The two lowest D levels of four bosons on a centre of charge 10, by Lehmann's method

Four identical spinless bosons of unit mass and charge −1 move around a fixed charge Z = 10. In the continuum and in atomic units, H = Σᵢ(pᵢ²/2 − 10/rᵢ) + Σᵢ<ⱼ 1/rᵢⱼ. The sector D has L = 2 and even parity, with multiplets at E₁ ≤ E₂ ≤ …. Enclose E₁ and E₂.

Bounds and ranges are rounded outwards (lower ends down, upper ends up), with c and η rounded up. Gaps and the last table's ranges come from the printed numbers.

For a large nuclear charge Z, first-order perturbation theory gives:
order as Z → ∞ | configuration | energy | at Z = 10
1 | 1s³3d | −(14/9)Z² + 2.2088Z | −133.47
2 | 1s³4d | −(49/32)Z² + 2.0627Z | −132.50
3 | 1s³5d | −(38/25)Z² + 1.9951Z | −132.05

Lehmann's method needs a proved count of the D levels below some ρ. Bazley's inequality 1/r₁₂ ≥ P(P r₁₂ P)⁻¹P gives solvable Hamiltonians below H, where P projects on pairs from a set of hydrogenic and compact Slater-type orbitals. All omitted orbitals of each l are lowered to the first of them (marked ≥) and feel no repulsion, so the lowest state that uses one is infinitely degenerate, and caps every bound.
orbitals | states | cap (core + omitted orbitals) | E₁ ≥ | E₂ ≥ | E₃ ≥
no repulsion | – | – | −155.556 | −153.125 | −152
1s, 3d–5d | 110 | S + ≥6d at −137.675 | −139.057 | −137.843 | −137.675
1s, 3d–7d + 5 compact | 2322 | S + ≥8d at −133.499 | −135.487 | −134.274 | −133.711
1s, 3d–7d + 9 compact | 6727 | S + ≥8d at −133.242 | −135.225 | −134.015 | −133.454
1s, 3d–7d + 14 compact | 17870 | S + ≥8d at −133.138 | −135.116 | −133.908 | −133.349
1s, 3d–7d + 25 compact | 113663 | S + ≥8d at −133.043 | −135.007 | −133.806 | −133.251

From above, 500 Gaussians exp(−Σ aᵢⱼ rᵢ·rⱼ) times (uₓ + iu_y)(vₓ + iv_y), with u and v linear in the rᵢ, projected on D, give E₁ ≤ −134.77539 and E₂ ≤ −133.5843. E₁ and E₂ are at least 0.96 apart; E₂ and E₃ are at least 0.33 apart. So exactly two levels lie below ρ = −133.251.

If (H − x)(H − ρ)/(H + c) is negative on a j-dimensional trial space, with H + c > 0, at least j levels lie between x and ρ. For normalized Ritz vectors ψᵢ with values Uᵢ, the inverse is needed only on Rᵢ = (H − Uᵢ)ψᵢ, and only from above (Goerisch). Split H into kinetic and potential energy, T + V. In this sector H ≥ −135.007, so a dilation gives 0.9T + V ≥ −135.007/0.9. Hence H + c ≥ 0.1(T + 40) for c = 154.1 ≥ 0.1 × 40 + 135.007/0.9. Heat kernels then give a matrix η ≥ ⟨Rᵢ,(T + 40)⁻¹Rⱼ⟩. As (ρ + c)/0.1 ≤ 209, level i loses about 209ηᵢᵢ/(ρ − Uᵢ) while that is well below the spacings. Otherwise a higher vector's loss can drag down the levels beneath it. The proved bounds solve the whole 2×2 problem, in ball arithmetic.
15 Gaussians (2.7 s):
  U₁ = −134.611, ‖R₁‖² = 2140, η₁₁ = 0.123, proved E₁ ≥ −152.3
  U₂ = −133.404, ‖R₂‖² = 2420, η₂₂ = 0.159, proved E₂ ≥ −144.2
50 Gaussians (12 s):
  U₁ = −134.763, ‖R₁‖² = 785, η₁₁ = 0.0112, proved E₁ ≥ −138.67
  U₂ = −133.571, ‖R₂‖² = 743, η₂₂ = 0.00999, proved E₂ ≥ −135.98
180 Gaussians (100 s):
  U₁ = −134.7751, ‖R₁‖² = 174, loss ≈ 209 × 3.17×10⁻⁴/1.52 = 0.044, proved E₁ ≥ −134.8195
  U₂ = −133.583, ‖R₂‖² = 163, loss ≈ 209 × 3.97×10⁻⁴/0.332 = 0.25, proved E₂ ≥ −133.828
500 Gaussians (870 s):
  U₁ = −134.77539, ‖R₁‖² = 37.6, loss ≈ 209 × 1.58×10⁻⁵/1.52 = 0.0022, proved E₁ ≥ −134.77756
  U₂ = −133.5843, ‖R₂‖² = 43.2, loss ≈ 209 × 2.09×10⁻⁵/0.333 = 0.013, proved E₂ ≥ −133.5975

Lower bounds with 500 Gaussians, and gaps relative to binding energies of about 2.72 and 1.53:
method | E₁ | E₂
comparison Hamiltonian | −135.007 (8.5%) | −133.806 (14%)
Lehmann without the weight 1/(H + c) | −264 (4800%) | −159.5 (1700%)
one vector, ρ = the next comparison level | −134.77868 (0.12%) | −133.5975 (0.86%)
one vector, ρ = the bound just proved for the level above | −134.77813 (0.10%) | −133.5975 (0.86%)
both vectors together | −134.77756 (0.080%) | −133.5975 (0.86%)
For E₁, moving ρ from −133.806 to −133.251 by including the higher vector narrows the gap by a factor of 1.5.

The D continuum starts at the lowest S level of three bosons, which a separate calculation puts in [−132.0533, −132.0532]. The best enclosures follow, with each binding energy also written as 24.5/ν². The last two columns are the trial states', and uncertified.
i | Eᵢ | Eᵢ − E₁ | binding | ν | ⟨Σrᵢ⟩ | repulsion
1 | [−134.77756, −134.77539] | 0 | [2.7220, 2.7244] | [2.9988, 3.0002] | 1.99 | 19.48
2 | [−133.5975, −133.5843] | [1.177, 1.194] | [1.531, 1.545] | [3.982, 4.001] | 3.49 | 18.46